Weighted clusters for the spin-1/2 Heisenberg model in a field on the bond-decorated honeycomb lattice, h = 1.5

Spins 1/2 sit on the infinite honeycomb lattice with an extra site on every bond. Its 2D cell has five sites (A1, A2, B1 to B3), and B2(−1,0) is B2 shifted by (−1,0) cells. Each cell's six bonds are equivalent, with J = 1: A1–B1, A1–B2(−1,0), A1–B3(0,−1), A2–B1, A2–B2, A2–B3.
H = Σ J Sᵢ·Sⱼ − h Σ Sᶻᵢ counts each bond once, with h = 1.5 and ħ = 1. Bound the ground-state energy per site, e.

Bounds are rounded outwards (lower ones down, upper ones up), and the levels in the term-by-term sum down; a tiny safety margin can shift even round values. Unless stated otherwise, gaps and percentages come from the printed numbers.

Let c be the mean of ⟨S·S⟩ over the bonds and m(A), m(B) those of ⟨Sᶻ⟩ over each letter's sites. Then e = 1.2 c − 0.6 m(A) − 0.9 m(B). Let each bond take the field 0.5 |J| from an A site and 0.75 |J| from a B site. One bond splits by its total Sᶻ, with levels −0.25 ± √0.265625, −0.375, 0.875. Term by term, e ≥ −(6/5) × 0.7654 > −0.9185.

Any state bounds e from above. These repeat a unit along the given cell vectors, perhaps with commuting or disjoint gates on top, so that interval arithmetic can evaluate them on the infinite lattice.
optimized unit | repeated by | e ≤
five unentangled spins | (1,0) (0,1) | −0.55 + 10⁻⁶
five spins with 6 commuting gates exp(−iθSᶻSᶻ), one a bond, in local axes | (1,0) (0,1) | −0.6198
one 15-site cluster | (1,1) (1,−2) | −0.6265
one 15-site cluster joined by three 4-site and one 3-site gate | (1,0) (1,−3) | −0.6415

For Anderson's cluster bound, spread one cell's total couplings, 6 for c, −3 for m(A) and −4.5 for m(B), over the matching terms in a cluster, to make an operator W. Averaged over its symmetry copies, ⟨W⟩ = 5e in the ground state, so e ≥ λ/5 for its lowest eigenvalue λ. The weights can be tuned, and other terms added with weights that cancel over equivalent places, since neither changes that average. These are six of 27 clusters tried with tuned weights, each the best trade-off of bound and simplicity in its size range, except V, picked as a weaker contrast:
I, A1 with its three neighbours and one further site: A1, B1, A2, B2(−1,0), B3(0,−1)
II, A1 with its three neighbours and three further sites: A1, B1, B2(−1,0), B3(0,−1), A2, A2(−1,0), A2(0,−1)
III, B1 with its two neighbours and six further sites: B1, A1, A2, B2(−1,0), B3(0,−1), B2, B3, A1(1,0), A1(0,1)
IV, B1 with its two neighbours and eight further sites: B1, A1, A2, B2, B3, B2(−1,0), B3(0,−1), A1(1,0), A1(0,1), A2(−1,0), A2(0,−1)
V, a dodecagon: A1, B1, A2, B2, A1(1,0), B3(1,−1), A2(1,−1), B1(1,−1), A1(1,−1), B2(0,−1), A2(0,−1), B3(0,−1)
VI, B1 with its two neighbours and ten further sites: B1, A1, A2, B2(−1,0), B3(0,−1), B2, B3, A1(1,0), A1(0,1), A2(−1,0), A2(0,−1), B2(−1,1), B3(1,−1)

The table has certified lower bounds on e, with the number of free weights in brackets. The gap is from a row's best bound to the best trial state's energy, relative to that energy's magnitude, 0.6415.
cluster | sites | bonds | equal weights | tuned weights | added pair terms | added three-site terms | gap | seconds
I | 5 | 4 | −0.7756 | −0.6794 (4) | −0.6737 (10) | −0.6726 (16) | 4.8% | 0.2
II | 7 | 6 | −0.6961 | −0.6647 (2) | −0.6647 (4) | −0.6647 (5) | 3.6% | 0.5
III | 9 | 8 | −0.7521 | −0.6633 (8) | −0.6593 (32) | −0.6591 (114) | 2.7% | 4
IV | 11 | 10 | −0.7182 | −0.6579 (4) | −0.6534 (18) | −0.6529 (64) | 1.8% | 6
V | 12 | 12 | −0.6744 | none free | none free | none free | 5.1% | 0.4
VI | 13 | 12 | −0.7176 | −0.6564 (12) | −0.6528 (68) | not run | 1.8% | 14
On VI, tuned weights close 80% of the gap from −0.7176 and added pair terms 4.7%. The 11 sites of IV beat the 12 of V by 0.0215.

Number the sites of IV from 1 to 11. Each row's terms share its weight evenly.
for | terms | equal weight | mean in a ground state of that W | tuned weight
c | 1–2, 1–3 | 1.2 | −0.293 | 2.6
c | 2–6, 2–7, 3–4, 3–5 | 2.4 | −0.440 | 2.3
c | 4–8, 5–9, 6–10, 7–11 | 2.4 | 0.162 | 1.1
m(A) | 2, 3 | −1 | −0.251 | −2.4
m(A) | 8, 9, 10, 11 | −2 | 0.488 | −0.6
m(B) | 1 | −0.9 | 0.434 | −2
m(B) | 4, 5, 6, 7 | −3.6 | 0.404 | −2.5
Equal weights let c be −0.440 on 2–6 but 0.162 on the equivalent 4–8. Tuning gives these two terms the weights 0.58 and 0.28, and both means become −0.320 in a mixture of the tuned W's lowest states. For total Sᶻ = −1/2, 1/2, 3/2, 5/2, 7/2, W's lowest levels are −3.1244, −3.2565, −3.2893, −3.2868, −3.2613, and no other sector goes below the least of them. With these rounded weights, interval Cholesky factorization proves W ≥ −3.2894, so e ≥ −0.6579.

That optimum still tells apart operators that the lattice makes equivalent. Added terms equalize the sets (a), (b) and (c) in turn, each the best of up to four tried, using three of the 14 further free weights.
set | added terms | mean just before its turn | weight
(a) | SˣSˣ + SʸSʸ on 2–8, 2–9, 3–10, 3–11 | 0.156 | −0.2
(a) | SˣSˣ + SʸSʸ on 8–9, 10–11 | 0.324 | 0.2
(b) | SˣSˣ + SʸSʸ on 2–3 | 0.174 | −0.29
(b) | SˣSˣ + SʸSʸ on 2–10, 2–11, 3–8, 3–9 | 0.185 | 0.29
(c) | Sᶻ₂Sᶻ₃ | −0.006 | −0.16
(c) | Sᶻ₂Sᶻ₁₀, Sᶻ₂Sᶻ₁₁, Sᶻ₃Sᶻ₈, Sᶻ₃Sᶻ₉ | 0.005 | 0.16
The seven earlier weights are now 1.77, 2.72, 1.51, −2.22, −0.78, −1.31, −3.19. With this rounding, W ≥ −3.2687, so e ≥ −0.6538, a gain of 0.0041. With unrounded weights, the three steps bring 90.4%, 5.4% and 4.2% of the gain. The table's −0.6534 comes from a separate certificate, with all 18 free weights tuned to seven decimals.

The best lower bound is the table's entry for VI with added pair terms, whose certificate isn't printed. So −0.6528 ≤ e ≤ −0.6415, which is 0.0915 to 0.1028 below the unentangled state's −0.55. Diagonalizing 10 sites with periods (1,0) (1,−2) gives an uncertified −0.6563, which the lower bound rules out for the infinite lattice.
uncertified mean | optimum of cluster VI | best trial state | difference × coefficient in e
c | −0.3059 | −0.2903 | 0.0187
m(A) | 0.0034 | −0.0024 | 0.0035
m(B) | 0.3152 | 0.3273 | −0.0109
The last column adds up to 0.0113, which is cluster VI's gap.

Retuning cluster IV, without added terms, at other values of h gives these bounds, beside its uncertified means:
h | e ≥ | c | m(A) | m(B)
0 | −0.4838 | −0.40 | 0.00 | 0.00
0.5 | −0.5237 | −0.39 | −0.19 | 0.29
1 | −0.5797 | −0.38 | −0.14 | 0.30
2 | −0.7734 | −0.18 | 0.16 | 0.36
2.5 | −0.9501 | 0.18 | 0.45 | 0.48
3.5 | −1.4501 | 0.25 | 0.50 | 0.50
Used as a trial state at another h, the original ground state has energy e + (−0.4 m(A) − 0.6 m(B))(h − 1.5), which can't be below that row's bound. Since e ≤ −0.6415, h = 2 gives 0.4 m(A) + 0.6 m(B) ≤ (−0.7734 + 0.6415)/(−0.5) ≤ 0.264 and h = 1 gives 0.4 m(A) + 0.6 m(B) ≥ (−0.5797 + 0.6415)/0.5 ≥ 0.123.